Ground state of 12 particles with the Coulomb repulsion 1/r on a ring torus

12 identical classical particles lie on the torus (ρ − 3)² + z² = 1 (ρ is the distance from the z axis). Each of the 66 pairs adds v = 1/r, with r the straight-line distance. Enclose the lowest energy E₀ over all configurations.

Bounds are rounded outwards (lower ones down, upper ones up). Gaps come from the printed bounds.

The tangent in r² at r = 5.91 gives v ≥ 0.2538 − 0.0024222r² (rounded outwards). All points lie in a ball of squared radius 16, so Σ_pairs r² ≤ 2304, and E₀ ≥ 11.17. A regular 12-gon at ρ = 4 has the distances 2.071, 4, 5.657, 6.928, 7.727, 8. Unrounded, they give v = 0.4830, 0.2500, 0.1768, 0.1443, 0.1294, 0.1250, so E₀ ≤ 14.952.

The best of 600 numerical descents (point group D6d), with its particles grouped by place on the meridian, and with distances and energies from the unrounded positions:
particles | ρ | z | azimuths φ (°) | nearest r | Σv within
6 | 3.802 | 0.597 | 0 60 120 180 240 300 | 2.302 | 2.88381
6 | 3.802 | −0.597 | 30 90 150 210 270 330 | 2.302 | 2.88381
Pairs between rows add 9.00344. The total, verified and rounded up, gives E₀ ≤ 14.7711.

Let K(x, x′) = Σ_m K_m(s, s′) cos m(φ − φ′), s being the place on the meridian. If each K_m is a positive semidefinite form in a few functions of s, then Σ_ij K, with i = j included, is a sum of squares. Subtracting it and sharing the one-body terms among the pairs gives E₀ ≥ 66 min [v − 2K(x, x′) + W(x) + W(x′)] with W = −K(x, x)/11. With functions adapted to the trial configuration above, a semidefinite program picks K at sampled positions, and the minimum is then bounded rigorously on small cells that cover all positions. Its dual, the relaxed optimum, is a pair distribution that no configuration need have. The table gives its (uncertified) particle count and mean z in zones cut midway between the rows above, omitting zones with under 0.01 and merging neighbours whose means nearly coincide. Gaps are relative to 12a|v′(a)| = 5.22, with a = 2.30 the median nearest distance.
functions for m = 0, 1, … | relaxed optimum | lower bound | gap | seconds
3 1 1 1 | 12 at ≈0 | 13.55 | 23% | 5.2
4 3 1 1 1 | 12 at ≈0 | 14.115 | 13% | 5.2
5 3 3 3 2 1 1 | 6 at 0.41, 6 at −0.41 | 14.6751 | 1.8% | 6.6
6 5 5 5 4 3 2 2 1 1 | 6 at 0.6, 6 at −0.6 | 14.7697 | 0.027% | 7.5

A harmonic costs nothing on a thin ring where its own sum vanishes. On the trial's first row of 6, the unrounded angles give Σ_ij cos m(φ − φ′) = 0, 0, 0, 0, 0, 36, 0, 0, 0 for m = 1 to 9. Most of the best kernel's gap of 0.0014 is lost in passing from sampled positions to whole cells.

In all, 14.7697 ≤ E₀ ≤ 14.7711, a gap of 0.027% against the tangent's 69%.